Relaxation rate of a kinetically constrained spin chain

In equilibrium the sites of an infinite chain independently hold 0 or 1, with probabilities 1/4 and 3/4. Site i is redrawn at rate 1 in the surroundings 0·00, 0·11, 1·10, 1·11 and at rate 2 in the surroundings 1·00, 1·01 (the dot is site i), and is frozen otherwise. Bound the generator's gap Δ.

All bounds are rounded outwards (lower ones down, upper ones up). The percentage width comes from the printed bounds, as does the percentage after “at least”, which is rounded down.

Minus the generator is H = Σhᵢ, where hᵢ = g(1 − average over site i), and the rate g depends on the context, which is written with a dot for that site. A site with 11 on its right is always mobile, so that string can spread to free any site, and only constants are invariant.

On 2 free sites (in parentheses) between fixed ones, the slowest blocks of H are
0(00,01,10,11)00: [[6,−3,−3,0], [−1,1,0,0], [−1,0,7,−6], [0,0,−2,2]]/4, characteristic polynomial x(16x³ − 64x² + 65x − 8), eigenvalues 0, 0.142, 1.47, 2.38
0(00,10,11)01: [[3,−3,0], [−1,7,−6], [0,−2,2]]/4, characteristic polynomial x(8x² − 24x + 13), eigenvalues 0, (6 − √10)/4, (6 + √10)/4
0(00,01,10,11)11: [[3,−3,0,0], [−1,4,0,−3], [0,0,3,−3], [0,−1,−1,2]]/4, eigenvalues 0, 1/2, 1, 3/2
0(01,10,11)10: [[3,0,−3], [0,3,−3], [−1,−1,2]]/4, eigenvalues 0, 3/4, 5/4
1(00,01,10,11)01: [[6,0,−6,0], [0,3,0,−3], [−2,0,8,−6], [0,−1,−2,3]]/4, characteristic polynomial x(8x³ − 40x² + 57x − 24), eigenvalues 0, 0.789, 1.31, 2.90
1(00,01,10,11)10: [[6,0,−6,0], [0,3,0,−3], [−2,0,5,−3], [0,−1,−1,2]]/4, characteristic polynomial x(16x³ − 64x² + 73x − 24), eigenvalues 0, 0.585, 1.12, 2.30

On 3 free sites, the slowest blocks of H are
0(000,001,010,011,100,101,110,111)00: [[9,−3,−3,0,−3,0,0,0], [−1,1,0,0,0,0,0,0], [−1,0,7,−6,0,0,0,0], [0,0,−2,5,0,0,0,−3], [−1,0,0,0,10,−3,−6,0], [0,0,0,0,−1,4,0,−3], [0,0,0,0,−2,0,8,−6], [0,0,0,−1,0,−1,−2,4]]/4, eigenvalues 0, 0.160, 0.637, 1.18, 1.61, …
0(000,001,010,011,100,101,110,111)10: [[3,0,0,0,−3,0,0,0], [0,3,0,−3,0,0,0,0], [0,0,3,−3,0,0,0,0], [0,−1,−1,5,0,0,0,−3], [−1,0,0,0,7,0,−6,0], [0,0,0,0,0,3,0,−3], [0,0,0,0,−2,0,5,−3], [0,0,0,−1,0,−1,−1,3]]/4, characteristic polynomial x(2x − 1)(4x − 3)(128x⁵ − 864x⁴ + 2152x³ − 2442x² + 1239x − 216), eigenvalues 0, 0.359, 1/2, 3/4, 0.855, …

A short certificate, checked exactly, is M = 0.35{h₁,h₂} + 0.42{h₂,h₃} + 0.23{h₃,h₄} + 0.51{h₁,h₃} + 0.49{h₂,h₄} + {h₁,h₄} + ΣᵢΣ_P aᵢ(P) g(P) Pᵢ ≥ 0, where h = Σg(P) P, with one projector P for each context:
context | g | a₁, a₂, a₃, a₄ | g − Σa
0·00 | 1 | 0.5, 0, 0.2, −0.2 | 0.5
0·11 | 1 | 0.48, 0.4, −0.16, −0.22 | 0.5
1·00 | 2 | 0.4, 0.6, 0.28, 0.22 | 0.5
1·01 | 2 | 0.05, 0.65, 0.55, 0.25 | 0.5
1·10 | 1 | 0, −0.05, 0.35, 0.2 | 0.5
1·11 | 1 | 0.04, 0.07, 0.21, 0.18 | 0.5
The anticommutators have total weight 1 at each distance up to 3, as in H², and farther terms commute and have products ≥ 0. So the translates of M add up to at most H² − 0.5H, and Δ ≥ 0.5.

Upper bounds. A test function Σₓe^(ikx)uₓ gives Δ ≤ f/S, its Dirichlet form over its variance, per site. Below, [w] is 1 where the string w occurs and 0 elsewhere. For u = [01] at k = π, f sums probability × rate × |change|² over one direction of each move that contributes: 0(1→0)00 3/256 × 1/4 × 1; 0(1→0)11 27/256 × 1/4 × 4; 1(1→0)1 27/64 × 1/4 × 1. S is the Fourier sum of the covariances at all distances, and both come from unrounded values. The best few distinct bounds from each length of string, with k the best multiple of π/2 or π/3 for each u:
u | mean | covariance at distance 0, 1, … | k | S | f | Δ ≤
[0] | 1/4 | 3/16 | 0 | 3/16 | 105/512 | 35/32
[01] | 3/16 | 39/256, −9/256 | π | 57/256 | 219/1024 | 73/76
[11] | 9/16 | 63/256, 27/256 | 0 | 117/256 | 531/1024 | 59/52
[101] | 9/64 | 495/4096, −81/4096, 27/4096 | π | 711/4096 | 369/2048 | 82/79
[111] | 27/64 | 999/4096, 567/4096, 243/4096 | 0 | 2619/4096 | 1593/2048 | 118/97
[0101] | 9/256 | 0.0339, −81/65536, 351/65536, −81/65536 | π | 3249/65536 | 63/1024 | 448/361
[11111] | 243/1024 | 0.181, 0.122, 0.0772, 0.0438, … | 0 | 0.7038 | 1.005 | 1.43
[111111] | 729/4096 | 0.146, 0.102, 0.0684, 0.0434, … | 0 | 0.644 | 1.00 | 1.56
Optimizing u on 2, 3, 7, 9 sites (2, 4, 64, 256 parameters, 0.4 s) gives Δ ≤ 0.933, 0.894, 0.82262, 0.82255 at k = π, 5π/6, 5π/8, 5π/8.

Lower bounds. Let εₘ be the least nonzero level of m consecutive terms with the worst fixed boundary. Terms more than 2 apart commute, so their products are ≥ 0, and ‖h‖ ≤ 2. Squaring the block and adding its translates, as Knabe did, then gives Δ ≥ (mεₘ − 2² × 2)/(m − 2), which no length below makes positive. More flexibly, a semidefinite program makes Σᵢⱼhᵢhⱼ/(m − |i − j|) − γΣhᵢ/m + Y⊗1 − 1⊗Y ≥ 0 on the block, where Y acts on the excited states of m − 1 terms, within each class of strings that they connect. Over all translates Y cancels and only distant products are missing, so H² ≥ γH and Δ ≥ γ.
m | largest matrix | εₘ ≥ | that boundary | unknowns in Y | γ | seconds
3 | 8 | 0.1604 | 0…00 | 42 | 0.418 | 0.04
4 | 16 | 0.3498 | 0…01 | 217 | 0.726 | 0.05
5 | 32 | 0.3831 | 0…01 | 960 | 0.8180 | 0.4
6 | 64 | 0.3936 | 0…01 | 3968 | 0.82209 | 9.7
7 | 128 | 0.3962 | 0…01 | – | not run | 0.05
8 | 256 | 0.3963 | 0…01 | – | not run | 0.3

What mattered at m = 5. Each version of that inequality is limited by a worst block state (uncertified), whose products at distance 0, 1, … add up to about the best γ, in units of its energy. With Y = 0 it has 41, 26, 15, 18, <1% of its energy on successive terms, whereas Y forces equal shares.
version | % of its energy in the leading contexts | products by distance | γ
Y = 0 | 0·11: 60, 1·10: 19, 0·00: 9, 1·11: 8, the rest: 4 | 1.0376, −0.2246, −0.7813, 0.0146, 0.0037 | 0.0500
no products beyond distance 2 | 1·11: 34, 1·10: 21, 0·11: 20, 1·01: 16, the rest: 9 | 1.226, −0.442, −0.204 | 0.578
full | 1·11: 35, 0·11: 27, 1·10: 24, 1·01: 10, the rest: 4 | 1.121, −0.291, −0.118, 0.081, 0.025 | 0.8180

So 0.82209 ≤ Δ ≤ 0.82255, a width of 0.056% of the upper bound. The level ε₈ ≤ 0.3964, with 45, 29, 11, 14, 1, <1, ≈0, ≈0% of its energy on successive terms, lies at least 51% below Δ: the ends put it inside the bulk gap.